Ising chain, with J₁, J₃ and h

An infinite chain has spins σ = ±1. The energy is the sum over i of w = J₁σᵢ₋₁σᵢ + J₃σᵢ₋₃σᵢ − hσᵢ. Bound the least energy per site, E₀, over all sequences, for (J₁, J₃, h) = (1, 2, 5), (2, 1, 6) and (1, 8, 12).

A sequence is a walk v → v′ on 8 states, the last three symbols, and w(x) is the cost of appending x. For any function u, u(v′) − u(v) telescopes, so E₀ ≥ min [w + u(v′) − u(v)] over all steps. Any cycle's mean cost is an upper bound, and the best u reaches the minimum mean cycle.

For (1, 2, 5), no step is cheaper than appending + to −+−, so E₀ ≥ −1 − 2 − 5 = −8. Let fₖ(v) = min [w + fₖ₋₁(v′)], with f₀ = 0, be the least cost of k steps from v.

v | w(+) | w(−) | f₁ | f₂ | f₃ | f₄
+++ | −2 | 2 | −2 | −4 | −6 | −10
++− | −4 | 4 | −4 | −6 | −12 | −14
+−+ | −2 | 2 | −2 | −8 | −10 | −14
+−− | −4 | 4 | −4 | −10 | −16 | −18
−++ | −6 | 6 | −6 | −8 | −10 | −12
−+− | −8 | 8 | −8 | −10 | −16 | −18
−−+ | −6 | 6 | −6 | −12 | −14 | −16
−−− | −8 | 8 | −8 | −14 | −20 | −22

Cutting the walk into free pieces of k steps gives E₀ ≥ min fₖ/k = −8, −7, −20/3, −11/2. Karp's algorithm finds the cycle (+−), which gives E₀ ≤ −3, leaving gaps of 45%, 36%, 33%, 23%. Gaps are relative to the full range of the energy per site, from the minimum to the maximum mean cycle, 11. Take u = min [fₖ + 3k] over k = 0 to 4. Then no excess Δ = w + u(v′) − u(v) + 3 is negative:

v | u | Δ(+) | Δ(−)
+++ | 0 | 1 | 2
++− | −3 | 0 | 3
+−+ | −2 | 0 | 0
+−− | −7 | 0 | 3
−++ | −3 | 0 | 9
−+− | −7 | 0 | 11
−−+ | −6 | 0 | 8
−−− | −11 | 0 | 11

Δ vanishes along −+− → +−+ → −+−, which repeats (+−), so E₀ = −J₁ − J₃ = −3. No other cycle ties. A cheapest fault, …(+−) +++−+− (+−)…, pays 2 on +++ → ++−. Now vary h ≥ 0 alone. As E₀ is concave, certificates at the crossings and limits (not shown) prove the whole table.

a ground state | E₀ | range
(+−) | −3 | 0 ≤ h ≤ 6
(+) | 3 − h | h ≥ 6

For (2, 1, 6), no step is cheaper than appending + to −+−, so E₀ ≥ −2 − 1 − 6 = −9.

v | w(+) | w(−) | f₁ | f₂ | f₃ | f₄
+++ | −3 | 3 | −3 | −6 | −9 | −12
++− | −7 | 7 | −7 | −10 | −15 | −18
+−+ | −3 | 3 | −3 | −8 | −11 | −14
+−− | −7 | 7 | −7 | −12 | −17 | −20
−++ | −5 | 5 | −5 | −8 | −11 | −14
−+− | −9 | 9 | −9 | −12 | −17 | −20
−−+ | −5 | 5 | −5 | −10 | −13 | −16
−−− | −9 | 9 | −9 | −14 | −19 | −22

So E₀ ≥ min fₖ/k = −9, −7, −19/3, −11/2. Karp's algorithm finds the cycle (+), which gives E₀ ≤ −3, leaving gaps of 50%, 33%, 28%, 21%. Gaps are relative to the full range, 12. Take u = min [fₖ + 3k] over k = 0 to 4. Then no excess Δ = w + u(v′) − u(v) + 3 is negative:

v | u | Δ(+) | Δ(−)
+++ | 0 | 0 | 0
++− | −6 | 0 | 8
+−+ | −2 | 0 | 0
+−− | −8 | 0 | 8
−++ | −2 | 0 | 4
−+− | −8 | 0 | 12
−−+ | −4 | 0 | 4
−−− | −10 | 0 | 12

Δ vanishes along +++ → +++, which repeats (+), so E₀ = J₁ + J₃ − h = −3. Other cycles, such as (+−) and (+++−), have no excess either. In all, 7 steps on 5 states lie on such cycles. The largest eigenvalue of their adjacency matrix is the root 1.5129 of x⁴ − x³ − x² + x − 1, whose logarithm, 0.414, is the residual entropy per site. Now vary h ≥ 0 alone.

a ground state | E₀ | range
(+−) | −3 | 0 ≤ h ≤ 6
(+) | 3 − h | h ≥ 6

For (1, 8, 12), no step is cheaper than appending + to −+−, so E₀ ≥ −1 − 8 − 12 = −21.

v | w(+) | w(−) | f₁ | f₂ | f₃ | f₄ | f₅
+++ | −3 | 3 | −3 | −6 | −9 | −24 | −35
++− | −5 | 5 | −5 | −8 | −27 | −38 | −49
+−+ | −3 | 3 | −3 | −22 | −25 | −40 | −43
+−− | −5 | 5 | −5 | −24 | −43 | −54 | −57
−++ | −19 | 19 | −19 | −22 | −25 | −28 | −43
−+− | −21 | 21 | −21 | −24 | −43 | −46 | −61
−−+ | −19 | 19 | −19 | −38 | −41 | −44 | −47
−−− | −21 | 21 | −21 | −40 | −59 | −62 | −65

So E₀ ≥ min fₖ/k = −21, −20, −59/3, −31/2, −13. Karp's algorithm finds the cycle (+−), which gives E₀ ≤ −9, leaving gaps of 40%, 37%, 36%, 22%, 13%. Gaps are relative to the full range, 30. Take u = min [fₖ + 9k] over k = 0 to 5. Then no excess Δ = w + u(v′) − u(v) + 9 is negative:

v | u | Δ(+) | Δ(−)
+++ | 0 | 6 | 8
++− | −4 | 4 | 0
+−+ | −4 | 0 | 0
+−− | −18 | 2 | 0
−++ | −10 | 0 | 34
−+− | −16 | 0 | 28
−−+ | −20 | 0 | 32
−−− | −32 | 0 | 30

Δ vanishes along −+− → +−+ → −+−, which repeats (+−), so E₀ = −J₁ − J₃ = −9. No other cycle ties. A cheapest fault, …(+−) +++−+− (+−)…, pays 8 on +++ → ++− and 4 on ++− → +−+, or 12 in all. Now vary h ≥ 0 alone.

a ground state | E₀ | range
(+−) | −9 | 0 ≤ h ≤ 18
(+) | 9 − h | h ≥ 18